Exactly solvable pieces for the spin-1 Heisenberg model on the Union Jack lattice, J = (1/2, 1)

Spins 1 sit on the infinite Union Jack lattice (the dual of the tiling 4.8²). Its 2D cell has two sites (A, B), and A(1,0) is A shifted by (1,0) cells. Each cell's six bonds form two symmetry classes:
class 1, J₁ = 1/2: A–A(1,0), A–A(0,1) (making a connected net)
class 2, J₂ = 1: A–B, A–B(1,0), A–B(0,−1), A–B(1,−1) (making a connected net)
H = Σ J Sᵢ·Sⱼ counts each bond once, with ħ = 1. Bound the ground-state energy per site, e.

Decimal bounds are rounded outwards (lower ones down, upper ones up). Gaps and percentages come from the printed numbers.

Let cₖ be the mean of ⟨S·S⟩ over class k. The classes have 1 and 2 bonds per site, so e = (1/2)c₁ + 2c₂. An operator inequality on a small piece, averaged over its symmetry copies, constrains c₁ and c₂ in any state. Minimizing e under such constraints gives a lower bound. A piece's sites are numbered as listed, and a sum of spins shares its letter with its quantum number.

Single bonds allow −2 ≤ c₁, c₂ ≤ 1, so e ≥ −5, with the optimum c = (−2, −2).

Stars.
(a) On the four-arm star {A, B, B(1,0), B(0,−1), B(1,−1)}, K = S₂+S₃+S₄+S₅ and T = S₁+K give S₁·K = (1/2)T(T+1) − (1/2)K(K+1) − 1, with minimum −5 at (K, T) = (4, 3) (next −4 at (3, 2), then −3 at (2, 1)). Its four bonds of class 2 give 4c₂ ≥ −5, which the last optimum's −8 violates.
(b) On the eight-arm star {A, B, A(1,0), A(−1,0), A(0,1), A(0,−1), B(1,0), B(0,−1), B(1,−1)}, K = S₂+…+S₉ and T = S₁+K give S₁·K = (1/2)T(T+1) − (1/2)K(K+1) − 1, with minimum −9 at (K, T) = (8, 7) (next −8 at (7, 6), then −7 at (6, 5)). Its bonds 1–3, 1–4, 1–5, 1–6 (class 1) and 1–2, 1–7, 1–8, 1–9 (class 2) give 4c₁ + 4c₂ ≥ −9, which the last optimum's −16 violates.
By (a) and (b), e = (3/8)(4c₂) + (1/8)(4c₁ + 4c₂) ≥ −15/8 − 9/8 = −3, now at c = (−1, −5/4).

Simplices.
(c) On the triangle {A, B, A(0,1)}, T = S₁+S₂+S₃ gives S₁·S₂ + S₁·S₃ + S₂·S₃ = (1/2)T(T+1) − 3, with minimum −3 at T = 0 (next −2 at 1, then 0 at 2). Its bonds 1–3 (class 1) and 1–2, 2–3 (class 2) give c₁ + 2c₂ ≥ −3, which the last optimum's −7/2 violates.
By (a) and (c), e = (1/4)(4c₂) + (1/2)(c₁ + 2c₂) ≥ −5/4 − 3/2 = −11/4, now at c = (−1/2, −5/4).

Complete multipartite pieces.
(d) On the square {A, A(1,0), B(1,0), B(1,−1)} (opposite corners first), K = S₁+S₂, L = S₃+S₄ and T = K+L give K·L = (1/2)T(T+1) − (1/2)L(L+1) − (1/2)K(K+1), with minimum −6 at (K, L, T) = (2, 2, 0) (next −5 at (2, 2, 1)). Its four bonds of class 2 give 4c₂ ≥ −6, which the last optimum's −5 satisfies.
They gain nothing, as c = (−1/2, −5/4) still satisfies all 4 inequalities kept for these pieces. The others aren't listed here.

Pieces with weighted inner bonds.
(e) On the bow tie {B, A, A(0,1), A(−1,0), A(−1,1)}, K = S₂+S₃, L = S₄+S₅, M = K+L and T = S₁+M give 2S₁·M + S₄·S₅ + S₂·S₃ = T(T+1) − M(M+1) + (1/2)L(L+1) + (1/2)K(K+1) − 6, with minimum −8 at (K, L, M, T) = (1, 1, 2, 1), (1, 2, 3, 2) and (2, 2, 4, 3) (next −7 at (0, 1, 1, 0) and (0, 2, 2, 1)), up to swapping like groups of sites. Its bonds 2–3, 4–5 (class 1) and 1–2, 1–3, 1–4, 1–5 (class 2), counted with their weights, give 2c₁ + 8c₂ ≥ −8, which the last optimum's −11 violates.
By (e), e = (1/4)(2c₁ + 8c₂) ≥ −2, now at c = (1, −5/4).

Trial states give upper bounds.
Put B down and A up in every cell. Then 0 of 2 and 4 of 4 bonds are antiparallel, so c = (1, −1) and e ≤ −3/2 = −1.5.
On each antiparallel bond, with i up and j down, now apply exp(−2iθ SˣᵢSʸⱼ), and write s = sin θ, u = cos θ. These gates commute, and a partner of spin S shortens a site's mean spin by u^(2S). Summing 2S over a site's partners gives m = 8. With g = uᵐ⁻¹, a gated bond's ⟨S·S⟩ is multiplied by gᵢgⱼ + s(gᵢ + gⱼ), and any other's by u^(2S) for each partner that its ends don't share:
  c₁ = u⁸
  c₂ = −u¹⁴ − 2su⁷
At s = 0.15, c ≈ (0.91299, −1.12977) and e ≤ −1.8030.
Or isolate the braced square {B, B(1,0), A, A(0,1)}, repeated by (1,1) and (1,−1). Rotation-averaged ground states make all other bonds vanish. On {B, B(1,0), A, A(0,1)}, K = S₁+S₂, L = S₃+S₄ and T = K+L give K·L + (1/2)S₃·S₄ = (1/2)T(T+1) − (1/4)L(L+1) − (1/2)K(K+1) − 1, with minimum −11/2 at (K, L, T) = (2, 2, 0). So e ≤ (−11/2)/4 = −11/8 = −1.375.

Each row keeps the pieces above it, except in the last column. Gaps run from the exact fractions above to the −1.8030 of the gated state, relative to its magnitude.
pieces added | inequalities kept for these pieces (the strongest for each left side) | e ≥ | gap | e ≥ from these and single bonds
single bonds | 4 | −5.0000 | 177% | −5.0000
stars | 7 | −3.0000 | 66% | −3.0000
simplices | 1 | −2.7500 | 53% | −3.5000
complete multipartite pieces | 4 | −2.7500 | 53% | −3.6250
pieces with weighted inner bonds | 37 | −2.0000 | 11% | −2.0000
The last column also rests on:
  4c₁ + 2c₂ ≥ −8, from equal weights on the complete bipartite graph of 2 + 3 sites {A, A(1,1), A(1,0), A(0,1), B(1,0)}
  for simplices, e = c₂ + (1/2)(c₁ + 2c₂) ≥ −2 − 3/2 = −7/2
  for complete multipartite pieces, e = (7/16)(4c₂) + (1/8)(4c₁ + 2c₂) ≥ −21/8 − 1 = −29/8
Of the inequalities kept in all rows together, 43 aren't printed above, as no bound in the table needs them.

So −2.0000 ≤ e ≤ −1.8030. With e ≤ −1.8030, single bonds and the lettered inequalities force c₁ ≥ −1.798; −1.250 ≤ c₂ ≤ −0.452.

Varying J₁ alone also uses:
  4c₁ ≥ −5, from equal weights on the four-arm star {A, A(1,0), A(−1,0), A(0,1), A(0,−1)}
  4c₁ + 12c₂ ≥ −12, from weights 3 (1–2, 1–3, 1–4, 1–5) and 1 (2–4, 2–5, 3–4, 3–5) on the square pyramid {B, A, A(−1,1), A(−1,0), A(0,1)}
  8c₁ + 12c₂ ≥ −14, from weights 2 (1–2, 1–3, 1–4, 1–5, 1–6, 1–7, 1–8, 1–9) and 1 (2–3, 4–5, 6–7, 8–9) on the four-triangle windmill {A, B, A(−1,0), A(1,0), B(1,−1), A(0,1), B(1,0), A(0,−1), B(0,−1)}
The bound is then a broken line:
J₁ | optimal c | e ≥
0 to 1/2 | (1, −5/4) | −5/2 + J₁
1/2 to 2/3 | (0, −1) | −2
2/3 to 4/3 | (−1/2, −5/6) | −5/3 − (1/2)J₁
4/3 to 2 | (−5/4, −1/3) | −2/3 − (5/4)J₁